15 strictly correlated electrons in a dome-shaped dot with a Gaussian core

In the continuous plane, 15 electrons have a density ρ that is the sum of a part ∝ exp(−r²), holding 1.5, and a part ∝ (1 − r²/36)³ for r < 6, holding 13.5. Pairs at distance d repel with w = 1/d. V is the least mean repulsion of any plan, a joint distribution of the 15 positions with density ρ.

Bounds on V and on integrals are rounded outwards (lower ones down, upper ones up), and percentages come from the printed numbers unless stated otherwise. The tangent's constant term is rounded down.

For a closed-form bound, project each position stereographically to a unit vector X in three dimensions, with r = 1.8 on the equator. Then 1/d = cc′/|X − X′| for c² = 3.6/(3.24 + r²). By its tangent in |X − X′|² near 1.45², 1/|X − X′| is at least 0.7064 + 0.328 X·X′. The pair sums are squares of Σc and ΣcX less self-terms, and a mean square is at least the squared mean. With ∫ρc ≥ 10.28, ∫ρc² ≤ 7.612 and |∫ρcX| ≥ 0.52, this gives V ≥ ½[0.7064(10.28² − 7.612) + 0.328(0.52² − 7.612)] ≥ 33.4.

Upper bounds. The mean number N(r) within r is 1, 2, … at r = 0.605, 0.898, 1.16, 1.40, 1.64, 1.87, 2.11, 2.34, 2.57, 2.81, 3.07, 3.36, 3.70, 4.15. Cut ρ into 1500 thin annuli of equal weight, deal them into 100 equally likely configurations, optimize each one's angles and rotate it at random. Placing electrons at N(r) = t, 1 + t, 2 + t, … for 0 < t < 1 gives V ≤ 38.109, the zigzag t, 2 − t, 2 + t, 4 − t, 4 + t, … gives 38.035, and annealing the deal gives 38.011 (6 s).

Lower bounds. Suppose w ≥ g = u(r) + u(r′) + Σ_{l≤L} K_l(r, r′) cos lθ at all radii and mutual angles θ, where each kernel K_l is positive semidefinite. Summed over all pairs and self-pairs, its term is a sum of squared multipole moments, which average at least those of ρ (zero for l > 0). So V ≥ 14∫ρu + ½∬ρρK₀ − ½Σ∫ρK_l(r, r). A semidefinite program finds g in 20 radial splines, and interval arithmetic checks it everywhere, lowering it slightly where needed. Gaps to the best plan are relative to its repulsion:
L | unknowns | V ≥ | gap | time | g at r = r′ = 2.2
0 | 210 | 26.889 | 29% | 5 s | 0.227
1 | 420 | 34.006 | 11% | 6 s | 0.320 + 0.136 cos θ
2 | 630 | 36.493 | 4.0% | 9 s | 0.374 + 0.212 cos θ + 0.066 cos 2θ
3 | 840 | 37.461 | 1.4% | 9 s | 0.409 + 0.265 cos θ + 0.107 cos 2θ + 0.034 cos 3θ
4 | 1050 | 37.818 | 0.51% | 11 s | 0.432 + 0.302 cos θ + 0.135 cos 2θ + 0.056 cos 3θ + 0.018 cos 4θ
6 | 1470 | 37.970 | 0.11% | 13 s | 0.453 + 0.335 cos θ + 0.163 cos 2θ + 0.078 cos 3θ + 0.034 cos 4θ + 0.012 cos 5θ + 0.003 cos 6θ
8 | 1890 | 37.971 | 0.11% | 21 s | 0.453 + 0.336 cos θ + 0.163 cos 2θ + 0.079 cos 3θ + 0.034 cos 4θ + 0.013 cos 5θ + 0.003 cos 6θ
Terms of g under 0.0005 in size are left out.

So 37.971 ≤ V ≤ 38.011. What follows is uncertified. In the best plan, multipole fluctuations account for 5% of the unrounded gap (l = 0), 10% (l = 1), 7% (l = 2), 7% (l = 3), 2% (l = 4) and 4% (l = 5). The rest is any other l, w − g on the plan's pairs, and discretization.

The bound's derivative approximates the Kantorovich potential v = δV/δρ; a trap −v would balance the repulsion. The last three columns are averages over the best plan, for an electron at r and for the count within r:
r | N(r) | ρ | v − v(4.8) | r² × outward force | distance to nearest neighbour | count's variance
0.26 | 0.20 | 0.92 | 4.95 | 0.03 | 1.1 | 0.2
0.46 | 0.60 | 0.86 | 4.82 | 0.17 | 1.1 | 0.2
0.93 | 2.12 | 0.64 | 4.32 | 1.07 | 1.2 | 0.3
1.3 | 3.59 | 0.50 | 3.82 | 2.34 | 1.2 | 0.3
1.7 | 5.26 | 0.40 | 3.27 | 3.99 | 1.4 | 0.6
2 | 6.54 | 0.34 | 2.86 | 5.54 | 1.4 | 0.3
2.4 | 8.27 | 0.28 | 2.31 | 7.68 | 1.6 | 0.5
2.8 | 9.95 | 0.23 | 1.80 | 9.72 | 1.7 | 0.7
3.2 | 11.46 | 0.17 | 1.34 | 11.19 | 2.0 | 1.0
3.6 | 12.74 | 0.13 | 0.925 | 12.27 | 2.2 | 0.5
4.4 | 14.38 | 0.047 | 0.263 | 13.70 | 2.6 | 0.3
4.8 | 14.77 | 0.022 | 0 | 14.09 | 2.8 | 0.2

How closely the rounded series for g follow w at r = r′ = 2.2 (rounded and not yet lowered, they can slightly exceed it):
θ | w | L = 1 | L = 2 | L = 4 | L = 8
15° | 1.741 | 0.451 | 0.636 | 0.889 | 0.995
30° | 0.878 | 0.438 | 0.591 | 0.752 | 0.794
45° | 0.594 | 0.416 | 0.524 | 0.588 | 0.592
60° | 0.455 | 0.388 | 0.447 | 0.451 | 0.453
75° | 0.373 | 0.355 | 0.372 | 0.363 | 0.372
90° | 0.321 | 0.320 | 0.308 | 0.315 | 0.321
105° | 0.286 | 0.285 | 0.262 | 0.286 | 0.285
120° | 0.262 | 0.252 | 0.235 | 0.261 | 0.262
150° | 0.235 | 0.202 | 0.223 | 0.229 | 0.235
180° | 0.227 | 0.184 | 0.228 | 0.227 | 0.225

Each program's dual is a relaxed pair distribution. In any plan 15 + 2⟨Σ_{i<j} cos lθ⟩ is a mean square, but these distributions need to keep it nonnegative only for l ≤ L:
l | L = 1 | L = 2 | L = 4 | L = 8 | plan
1 | 0.1 | 0.2 | 0.1 | 0.1 | 0.1
2 | −186 | 0.4 | 1.3 | 1.6 | 1.8
3 | 54 | −170 | 0.4 | 1.3 | 1.0
4 | 200 | 69 | 7 | 1.8 | 3
5 | −46 | 26 | −112 | 17 | 15
6 | −144 | 160 | 89 | 3.0 | 3.0